Handy–Bessis bounds for the potential −1/r − r + 0.1r² (four dimensions, ℓ = 1)

A particle in four dimensions has H = p² + V(r), with V = −1/r − r + 0.1r² and ħ = 2m = 1. Its angular momentum is ℓ = 1. Bound the lowest level of this sector, E₀.

Bounds, including derived ones, are rounded outwards (lower ones down, upper ones up). Widths and widening factors come from the printed numbers.

The reduced radial function u obeys −u″ + Uu = Eu, with U = 3.75r⁻² − r⁻¹ − r + 0.1r², and vanishes at the origin like r^(5/2). The lowest state has no node, so μₜ = ∫rᵗ Gu dr, with G = r^(5/2), are the moments of a positive measure. For a test function Gh, (H − E)Gh = GR with
  R = −h″ − 5r⁻¹h′ + (0.1r² − r − r⁻¹ − E)h.
At E = E₀, ∫GRu dr = 0. Taking h = rᵗ gives
  0.1μₜ₊₂ − μₜ₊₁ − Eμₜ − μₜ₋₁ − t(t + 4)μₜ₋₂ = 0
With μ₀ = 1, in terms of E, μ₁ and μ₋₁,
  μ₂ = 10E + 10μ₁ + 10μ₋₁
  μ₃ = 10 + 100E + 100μ₁ + 10Eμ₁ + 150μ₋₁
  μ₄ = 220 + 1000E + 100E² + 1010μ₁ + 200Eμ₁ + 1500μ₋₁ + 100Eμ₋₁
  μ₅ = 2200 + 10200E + 2000E² + 10410μ₁ + 3000Eμ₁ + 100E²μ₁ + 15100μ₋₁ + 2500Eμ₋₁

Their Hankel matrix must be positive, also when weighted by r⁻¹. For instance,
  μ₂ − μ₁² = 10E + 10μ₁ + 10μ₋₁ − μ₁² ≥ 0
  μ₁μ₃ − μ₂² = −100E² + 10μ₁ − 100Eμ₁ − 200Eμ₋₁ + 10Eμ₁² − 50μ₁μ₋₁ − 100μ₋₁² ≥ 0
Where that fails, some h has R > 0, which the integral above forbids at E₀. At E = −2.4,
  h = r² − 18r + 84
  h′ = 2r − 18
  h″ = 2
  R = 0.1r⁴ − 2.8r³ + 28.8r² − 128.2r + 207.6 + 6r⁻¹
R is positive for r > 0, with minimum 0.27 at r ≈ 5.13. As h > 0 too, the local energy E + R/h exceeds E, and E₀ > −2.4 (Barta).
At E = −2.05,
  h = r⁴ − 28r³ + 270r² − 960r + 650
  h′ = 4r³ − 84r² + 540r − 960
  h″ = 12r² − 168r + 540
  R = 0.1r⁶ − 3.8r⁵ + 57.05r⁴ − 424.4r³ + 1574.5r² − 2300r − 947.5 + 4150r⁻¹
R is positive for r > 0, with minimum 0.62 at r ≈ 6.71. Here h changes sign at r ≈ 0.872 and 7.73. Kept only where h < 0, so that hR < 0, the test function is a trial state of energy below E, so E₀ < −2.05.
The table has the best bounds found as more moments are used, each with an exactly checked h. Diagonalization guides the search for E. The interval's width is relative to the first excitation energy in this sector, E₁ − E₀ ≈ 0.692.

moments up to | matrix size | E₀ | width | seconds
r² | 2 | none | — | 0.02
r⁴ | 3 | ≥ −2.36 | — | 0.03
r⁶ | 4 | [−2.36, −2.09] | 0.39 | 0.03
r⁸ | 5 | [−2.243, −2.13] | 0.16 | 0.03
r¹⁰ | 6 | [−2.229, −2.198] | 0.045 | 0.04
r¹² | 7 | [−2.2180, −2.2097] | 0.012 | 0.05
r¹⁴ | 8 | [−2.2137, −2.2118] | 0.0027 | 0.06
r¹⁶ | 9 | [−2.21348, −2.21295] | 7.7×10⁻⁴ | 0.06
r²⁰ | 11 | [−2.213081, −2.213048] | 4.8×10⁻⁵ | 0.1
r²⁴ | 13 | [−2.21306041, −2.2130591] | 1.9×10⁻⁶ | 0.1
r²⁸ | 15 | [−2.213059949, −2.21305987] | 1.1×10⁻⁷ | 0.2

With moments up to r¹⁰: leaving out the matrix weighted by r⁻¹ widens the interval to [−2.259, −2.13], by a factor of 4.2. Any positive factor may multiply both the measure and the test function, which changes the recursion. With moments up to r¹⁰, and factors scaled to the diagonalized state's size:

factor | E₀ | width
exp(−0.2r) | [−2.229, −2.207] | 0.032
exp(−0.6r) | [−2.2174, −2.199] | 0.027
exp(−1.5r) | [−2.223, −2.197] | 0.038
exp(−0.02r²) | [−2.220, −2.2106] | 0.014
exp(−0.05r²) | [−2.21344, −2.2113] | 0.0031
exp(−0.14r²) | [−3.57, −2.2083] | 2.0

With the factor exp(−0.05r²),
  R = −h″ + (0.2r − 5r⁻¹)h′ + (0.09r² − r + 0.6 − r⁻¹ − E)h
  0.09μₜ₊₂ − μₜ₊₁ + [0.2(t + 3) − E]μₜ − μₜ₋₁ − t(t + 4)μₜ₋₂ = 0
At E = −2.23,
  h = r⁴ − 22r³ + 154r² − 374r + 540
  h′ = 4r³ − 66r² + 308r − 374
  h″ = 12r² − 132r + 308
  R = 0.09r⁶ − 2.98r⁵ + 39.49r⁴ − 264.12r³ + 910.02r² − 1365.22r + 54.2 + 1330r⁻¹
R is positive for r > 0, with minimum 0.68 at r ≈ 2.89. Also h > 0, so E₀ > −2.23.
At E = −2.21,
  h = r⁶ − 34r⁵ + 430r⁴ − 2480r³ + 6990r² − 12270r + 1700
  h′ = 6r⁵ − 170r⁴ + 1720r³ − 7440r² + 13980r − 12270
  h″ = 30r⁴ − 680r³ + 5160r² − 14880r + 13980
  R = 0.09r⁸ − 4.06r⁷ + 76.71r⁶ − 783.74r⁵ + 4635.4r⁴ − 15451.1r³ + 23580.9r² + 6457.3r − 66833 + 59650r⁻¹
R is positive for r > 0, with minimum 0.78 at r ≈ 4.51. Here h changes sign at r ≈ 0.151 and 10.5, so E₀ < −2.21.

moments up to | E₀ with this factor | width | seconds
r² | none | — | 0.01
r⁴ | [−2.44, −2.14] | 0.43 | 0.02
r⁶ | [−2.225, −2.15] | 0.11 | 0.03
r⁸ | [−2.222, −2.2106] | 0.016 | 0.03
r¹⁰ | [−2.21344, −2.2113] | 0.0031 | 0.04
r¹² | [−2.21332, −2.21299] | 4.8×10⁻⁴ | 0.05
r¹⁴ | [−2.213068, −2.213017] | 7.4×10⁻⁵ | 0.06
r¹⁶ | [−2.213067, −2.2130588] | 1.2×10⁻⁵ | 0.07
r²⁰ | [−2.21306006, −2.213059917] | 2.1×10⁻⁷ | 0.1

Together, these bounds put E₀ in [−2.213059949, −2.213059917].

Let E* be the lowest level for ℓ = 2. With test functions r^(7/2) exp(−0.05r²) h,
  R = −h″ + (0.2r − 7r⁻¹)h′ + (0.09r² − r + 0.8 − r⁻¹ − E)h
  0.09μₜ₊₂ − μₜ₊₁ + [0.2(t + 4) − E]μₜ − μₜ₋₁ − t(t + 6)μₜ₋₂ = 0
  μ₂ = (−80 + 100E + 100μ₁ + 100μ₋₁)/9
  μ₃ = (−7100 + 10000E + 9100μ₁ + 900Eμ₁ + 16300μ₋₁)/81
  μ₄ = (−494000 + 820000E + 90000E² + 810100μ₁ + 180000Eμ₁ + 1522000μ₋₁ + 90000Eμ₋₁)/729
At E = −2.02,
  h = r⁴ − 21r³ + 140r² − 332r + 563
  h′ = 4r³ − 63r² + 280r − 332
  h″ = 12r² − 126r + 280
  R = 0.09r⁶ − 2.89r⁵ + 37.22r⁴ − 242.7r³ + 814.47r² − 1138.64r − 320.34 + 1761r⁻¹
R is positive for r > 0, with minimum 0.37 at r ≈ 5.12. Also h > 0, so E* > −2.02.
At E = −2.004,
  h = r⁶ − 32r⁵ + 380r⁴ − 2062r³ + 5700r² − 10670r − 1450
  h′ = 6r⁵ − 160r⁴ + 1520r³ − 6186r² + 11400r − 10670
  h″ = 30r⁴ − 640r³ + 4560r² − 12372r + 11400
  R = 0.09r⁸ − 3.88r⁷ + 70.204r⁶ − 688.308r⁵ + 3904.52r⁴ − 12299.348r³ + 15664.3r² + 19371.32r − 84595.8 + 76140r⁻¹
R is positive for r > 0, with minimum 0.89 at r ≈ 6.32. Here h changes sign at r ≈ 10.0, so E* < −2.004.
Moments up to r²⁰ put E* in [−2.00661313, −2.006613033], and E* − E₀ in [0.206446787, 0.206446916].